Free energy of the three-state Potts antiferromagnet in a field on the kagome lattice

The infinite kagome lattice has sites A, B and C in each cell (x,y). The bonds are A–B, A–B(−1,0), A–C, A–C(0,−1), B–C, B–C(1,−1) and their translates, where a bare letter means cell 0. Each site has a colour a, b or c. δᵢⱼ is 1 for equal colours, uᵢ is 1 for colour a, and both are otherwise 0. The Boltzmann weight has a factor (1/2)^δᵢⱼ for each bond and (1/3)^uᵢ for each site. Z sums these weights on a box of N sites with free boundaries. Bound p = lim (ln Z)/N, which is −βf per site.

Bounds are rounded outwards (lower ones down, upper ones up). Gaps and percentages come from the printed numbers.

Give the states a, b, c independent probabilities (2/9, 7/18, 7/18) on every site. By Gibbs–Bogoliubov, p is at least any state's entropy plus its mean log weight, here 1.06882 + (19/27) ln(1/2) + (2/9) ln(1/3), so p ≥ 0.3369.

Order the sites by y, then x, then letter, and write the weight as a product of one factor W per site, which depends on that site and on a few earlier ones, its shield. Summing over the last site turns its W into a number R(shield), and so on backwards, so each site multiplies Z by between min R and max R. Moving a positive factor from some sites in one W to their translates in another leaves p unchanged, and can make R more even. Each site is numbered 0, and its shield 1, 2, … is the first k of its list.
A: B(−1,0), C(0,−1), C(1,−1), C(−1,0), C(2,−1), C(−2,0), C(3,−1)
B: A, C(1,−1), C(2,−1), C(−1,0), C(3,−1), C(−2,0), C(4,−1)
C: B, A, C(−1,0), C(2,−1), C(−2,0), C(1,−1), C(3,−1)
Shield states are listed up to exchanging b and c.

With nothing moved, only the sites that interact with site 0 matter.
A: W = (1/2)^(δ₀₁ + δ₀₂) · (1/3)^u₀, so R(aa) = 1/12 + 2 = 25/12, R(ab) = R(ba) = 1/6 + 1/2 + 1 = 5/3, R(bb) = 1/3 + 1/4 + 1 = 19/12, R(bc) = 1/3 + 2×1/2 = 4/3.
B: W = (1/2)^(δ₀₁ + δ₀₂) · (1/3)^u₀, so R(aa) = 1/12 + 2 = 25/12, R(ab) = R(ba) = 1/6 + 1/2 + 1 = 5/3, R(bb) = 1/3 + 1/4 + 1 = 19/12, R(bc) = 1/3 + 2×1/2 = 4/3.
C: W = (1/2)^(δ₀₁ + δ₀₂) · (1/3)^u₀, so R(aa) = 1/12 + 2 = 25/12, R(ab) = R(ba) = 1/6 + 1/2 + 1 = 5/3, R(bb) = 1/3 + 1/4 + 1 = 19/12, R(bc) = 1/3 + 2×1/2 = 4/3.
Hence 4/3 × 4/3 × 4/3 ≤ e^(3p) ≤ 25/12 × 25/12 × 25/12, and 0.287 ≤ p ≤ 0.734.

At k = 2, move factors from 1,2 of A to 0,2 of B; 1,2 of C to 0,1 of B; 1 of A to 0 of B; 2 of A to 0 of C; 1 of B to 0 of A; 2 of B to 0 of C and 2 of C to 0 of A.
A: W = (1/2)^(δ₀₁ + δ₀₂) · (1/3)^u₀ · (8/9)^δ₁₂ · (7/8)^(u₁ + u₂) · (7/6)^u₀ · (6/5)^u₀, so R(aa) = 0.079 + 2×0.681 = 1.441, R(ab) = R(ba) = 0.204 + 0.438 + 0.875 = 1.517, R(bb) = 0.415 + 0.222 + 0.889 = 1.526, R(bc) = 0.467 + 2×0.500 = 1.467.
B: W = (1/2)^(δ₀₁ + δ₀₂) · (1/3)^u₀ · (9/8)^δ₀₂ · (7/6)^(−u₁ − u₂ + δ₀₁) · (8/7)^u₀, so R(aa) = 0.0918 + 2×0.7347 ≈ 1.561, R(ab) = 0.1905 + 0.4821 + 0.8571 ≈ 1.530, R(ba) = 0.184 + 0.500 + 0.857 = 1.541, R(bb) = 0.381 + 0.328 + 1 = 1.709, R(bc) = 0.381 + 0.583 + 0.563 = 1.527.
C: W = (1/2)^(δ₀₁ + δ₀₂) · (1/3)^u₀ · (6/7)^(−u₀ + δ₁₂) · (8/7)^u₀ · (5/6)^u₂, so R(aa) = 5/63 + 2×5/7 = 95/63, R(ab) = 2/9 + 1/2 + 1 = 31/18, R(ba) = 5/27 + 5/12 + 5/6 = 155/108, R(bb) = 8/21 + 3/14 + 6/7 = 61/42, R(bc) = 4/9 + 2×1/2 = 13/9.
Hence, rounding outwards, 1.440 × 1.526 × 155/108 ≤ e^(3p) ≤ 1.526 × 1.710 × 31/18, and 0.382 ≤ p ≤ 0.501.

Next, arbitrary moved factors are optimized for each side separately, the lower one by a local search. The upper bound is then the Markov entropy decomposition, which replaces the entropy per site by that of a site given its shield. Gaps are relative to Δ = p − 0.2703, the gain over uniformly random states, which is 0.151 at the midpoint of the best bounds.
k | shield states | p ≥ | p ≤ | gap/Δ | time
2 | 15 | 0.410 | 0.440 | 20% | 0.1 s
3 | 42 | 0.4203 | 0.4227 | 1.6% | 0.1 s
4 | 123 | 0.4209 | 0.4223 | 0.93% | 0.2 s
5 | 366 | 0.42138 | 0.42173 | 0.23% | 0.3 s
6 | 1,095 | 0.421535 | 0.421603 | 0.045% | 2 s
7 | 3,282 | 0.421562 | 0.421574 | 0.0079% | 19 s

Adding C(1,−1) for A, C(2,−1) for B and C(−1,0) for C at k = 3 divides the gap by 13, while adding C(−1,0) for A, C(−1,0) for B and C(2,−1) for C at k = 4 removes 42% of it. The Bethe approximation, 0.4340, lies 8.2% of Δ above the best upper bound. At k = 5, the upper bound is 0.734 with nothing moved, 0.5130 with one-site factors, 0.42235 with pairs, 0.42174 with triples and 0.42173 with four-site factors, as with all factors.

The local distribution that attains the k = 7 upper bound has, uncertified, ⟨δᵢⱼ⟩ = 0.244 and ⟨uᵢ⟩ = 0.217, against 0.352 and 0.222 in the product state. With the weight (1/3)^(uᵢ) changed to w^(uᵢ), the bounds on p are these.
w | product state ≥ | k = 5 ≥ | k = 5 ≤
1/8 | 0.170 | 0.25386 | 0.25435
1/5 | 0.240 | 0.32309 | 0.32352
1/4 | 0.279 | 0.36293 | 0.36333
1/3 | 0.336 | 0.42138 | 0.42173
2/5 | 0.377 | 0.46270 | 0.46303
1/2 | 0.432 | 0.51793 | 0.51823
2/3 | 0.510 | 0.59683 | 0.59711